Zero-point energy of ⁶⁹Ga³²S from local energies

The ²Σ⁺ state of ⁶⁹Ga³²S, not rotating and with electron spin ignored, is modelled in cm⁻¹ on the whole line by

H = −2.501 d²/dx² + V, V = 19180y² + 500y³ + 400y⁴, y = 1 − e⁻ˣ < 1.

Here x = 1.8(r − 2.097) for a bond length r in Å, and the reduced mass 21.841 u gives the kinetic coefficient K = 2.501. V was fitted to B3LYP/def2-TZVPP energies from 1.89 to 2.44 Å (rms error 2 cm⁻¹ about its unrounded minimum) and made to keep a single well outside that range; the rounded numbers define H.

Enclose the lowest eigenvalue E₀, and test the spectroscopic formulas for ⁶⁹Ga³²S against it. All claims are about this model, not about experiment.

Bounds, including any figure marked "at least", are rounded outwards (lower ones down, upper ones up). Slacks and percentages come from the printed numbers.

Expanding, V = 19180(x² − 0.9739x³ + 0.5651x⁴ + …). Perturbation theory then gives levels Y₀₀ + ωₑ(v + ½) − ωₑxₑ(v + ½)², with ωₑ = 2√(2.501·19180) = 438.037350, ωₑxₑ = 2.328152 and Dunham's constant Y₀₀ = 0.011038.

A Morse curve D(y − η)² has levels (2v + 1)√(KD)(1 − η) − K(v + ½)². With D = 19023.7 and η = 0, V minus that curve is about 156.3y² + 500y³ + 400y⁴, which is at least 0 (lowest at y = 0.000). So

E₀ ≥ √(2.501·19023.7) − 2.501/4 ≥ 217.49.

For A = d/dx + W(y), H = K A†A + U with U = V − KW² + K(1 − y)dW/dy, so E₀ ≥ min U. A linear W repeats the Morse comparison. A term wy² in W would cancel the 500y³ at w ≈ 1.14, and keeps U bounded below for |w| < √(400/2.501) = 12.6. Take

W = −0.48697 + 87.576y + 1.14y²,
U ≈ 218.4345 − 0.005579y − 4.484y² + 0.6171y³ + 396.7y⁴.

U has minima 218.4220 at y = −0.075 and 218.4217 at y = 0.075, so E₀ ≥ 218.421. That removes 97% of the Morse bound's slack. It is still 0.027 under the best upper bound below, 218.4475368. In an uncertified grid solution the discarded K⟨A†A⟩ accounts for under 10⁻⁵ cm⁻¹, and the rest is the mean of U above the bound.

From above, take φ = exp(−87.12x − 87.6e⁻ˣ). Integrating by parts, 175.2⟨yⁿ⁺¹⟩ = (0.96 − n)⟨yⁿ⟩ + n⟨yⁿ⁻¹⟩, so ⟨y⟩ = 0.005479, ⟨y²⟩ = 0.00570651154, ⟨y³⟩ = 2.8677×10⁻⁵ and ⟨y⁴⟩ = 9.7380×10⁻⁵. The kinetic energy is 2.501·87.12/2, and

E₀ ≤ ⟨H⟩ ≈ 108.943560 + 109.450891 + 0.014338 + 0.038952, at most 218.44775.

The local energy Hφ/φ ≈ 218.511 − 8.764y − 12.07y² + 500y³ + 400y⁴ has variance σ² = 0.26663. Also V ≥ 19000y², which puts E₁ above 648.3. Temple's inequality, E₀ ≥ ⟨H⟩ − σ²/(E₁ − ⟨H⟩), then lowers ⟨H⟩ by 0.26663/(648.3 − 218.44775) ≈ 0.000620, to E₀ ≥ 218.44712.

Now multiply φ by a polynomial F(y). Any positive ψ gives Barta's bound E₀ ≥ min Hψ/ψ, which is the factorization with W = −ψ′/ψ; a linear program chooses F for it. Temple's bound uses the F of lowest energy (Ritz's). Each slack is the distance below 218.4475368, relative to the anharmonic shift |E₀ − ωₑ/2| = 0.571.

degree ≤ | Barta | slack | Temple | slack | Ritz (upper) | time
0 | 113.04 | 18500% | 218.44712 | 0.073% | 218.44775 | 200 ms
2 | 217.83 | 108% | 218.44714 | 0.069% | 218.44774 | 400 ms
4 | 218.390 | 10% | 218.4475358 | 0.00018% | 218.4475371 | 500 ms
6 | 218.4460 | 0.27% | 218.4475367 | 1.8×10⁻⁵% | 218.4475368 | 700 ms
8 | 218.447484 | 0.0092% | 218.4475367 | 1.8×10⁻⁵% | 218.4475368 | 1.2 s

Barta's certificate for degree ≤ 6 is F = 1 + 0.0070975y + 0.013182y² − 0.3685y³ − 0.5075y⁴ − 0.36y⁵ + 0.22y⁶. Its local energy dips to 218.44607 at y = −0.152, 218.44606 at y = −0.015 and 218.44605 at y = 0.112, while φ has an rms width of 0.075 in y. Sturm's theorem shows that neither F nor (H − 218.446)(Fφ)/φ has a root with y ≤ 1.

Barta's bound passes Temple's for φ alone at degree 8. For ⁶⁹Ga³²S the best enclosure is 218.4475367 ≤ E₀ ≤ 218.4475368 cm⁻¹. Hence ωₑ/2 = 219.019 is too high by at least 0.57, ωₑ/2 − ωₑxₑ/4 = 218.4366 is too low by at least 0.010 and ωₑ/2 − ωₑxₑ/4 + Y₀₀ = 218.447675 is too high by at least 0.00013.

Gaps and ratios use the printed bounds unless stated. Intermediate decimals and uncertified values are each rounded from full precision. The final lower bound is the table's at degree 6, and the worked certificates are lower rungs.